The transverse-field Ising model on an 8-site fragment of the face-centred cubic lattice, at Γ = 4

With Pauli matrices on 8 sites, H = C − Γ Σ Xᵢ and C = Σ J ZᵢZⱼ over 12 bonds:
J = −1 on 1–2, 1–4, 1–5, 1–6, 2–5, 2–6, 2–7, 3–4, 4–5, 5–6, 6–7, 7–8
Bound the lowest energy E₀.

Bounds are rounded outwards (lower ones down, upper ones up), and the values g(b) are rounded down before they are summed. Errors come from the printed bounds.

C is least, −12, in 2 configurations, such as all up. So −12 − 8×4 = −44 ≤ E₀ ≤ −32, the energy with every X = 1. Give each site half of its bonds' energy, of size at most ½Σ|J|. Xᵢ anticommutes with that, so E₀ ≥ −2×√(4² + 0.5²) − 2×√(4² + 1.5²) − 4×√(4² + 2²) ≥ −34.495.

No off-diagonal element is positive, so E₀ ≥ min Hψ/ψ over configurations, for any ψ > 0 (Barta). Take ψ = r^(C/2) with r = 0.8765. If flipping site i raises C by 2bᵢ, then Hψ/ψ = Σ g(bᵢ) with g(b) = −b/2 − 4×0.8765ᵇ, which is at least −4.361 at b = 4, −4.194 at 3, −4.074 at 2, −4.006 at 1, −4 at 0, −4.064 at −1, −4.207 at −2, −4.441 at −3, −4.778 at −4. The worst configuration at each value of C:
C | configurations | down spins of the worst | Hψ/ψ
−12 | 2 | {} | 4g(4) + 2g(3) + 2g(1) ≥ −33.844
−10 | 4 | {3} | 4g(4) + g(3) + 2g(1) + g(−1) ≥ −33.714
−8 | 6 | {1,2,4,5,6,7} | 4g(4) + 2g(1) + 2g(−1) ≥ −33.584
−6 | 8 | {4} | 2g(4) + g(3) + 2g(2) + g(1) + g(−1) + g(−3) ≥ −33.575
−4 | 24 | {3,7} | 2g(4) + 2g(2) + g(1) + 2g(−1) + g(−3) ≥ −33.445
−2 | 40 | {1,3} | g(3) + 3g(2) + g(1) + 2g(−1) + g(−4) ≥ −33.328
0 | 56 | {4,7} | 4g(2) + 2g(−1) + 2g(−3) ≥ −33.306
2 | 72 | {2,4} | g(2) + 2g(1) + 2g(0) + g(−1) + g(−3) + g(−4) ≥ −33.369
4 | 38 | {1,3,7} | g(2) + 2g(0) + 3g(−1) + g(−3) + g(−4) ≥ −33.485
6 | 4 | {2,4,6} | g(1) + 2g(−1) + 4g(−2) + g(−3) ≥ −33.403
8 | 2 | {1,3,5,7} | 2g(−1) + 4g(−2) + 2g(−3) ≥ −33.838
So Barta's bound is E₀ ≥ −33.844.

The eigenvector certifies −32.94868 ≤ E₀ ≤ −32.94867. It has mean X ≈ 0.96, and weight ≈ 0.040 on the 2 minima of C. Optimized Barta and Rayleigh bounds, with sizes counted after symmetry, and errors from that upper end relative to the 0.94867 that it gains below −32:
  log ψ ∝ C (1 parameter): −33.839 (94%) and −32.936 (1.3%)
  a weight per bond (4 parameters): −33.479 (56%) and −32.9397 (0.95%)
  + ZᵢZⱼ at distance 2 (6 parameters): −33.175 (24%) and −32.94816 (0.054%)
  + all ZᵢZⱼ (10 parameters): −33.053 (11%) and −32.94840 (0.028%)
  + any function of each bᵢ (13 parameters): −32.968 (2.0%) and −32.94866 (<0.01%)
Minimizing ⟨H⟩ subject only to ⟨O†O⟩ ≥ 0 needs no enumeration. It gives −32.984 (3.7%; 33 moments) with O spanned by 1 and single Paulis, −32.984 (3.7%; 59 moments) with bond ZZ too and −32.94881 (0.015%; 255 moments, 0.3 s) with all bond strings.

The two simple lower bounds at other fields, each retuned:
Γ | anticommutation ≥ | r | Barta ≥ | E₀ ≤
0.25 | −12.23 | 0.43 | −12.29 | −12.11
1 | −14.79 | 0.619 | −14.30 | −13.73
3 | −27.22 | 0.838 | −26.48 | −25.39
10 | −81.05 | 0.95 | −80.73 | −80.32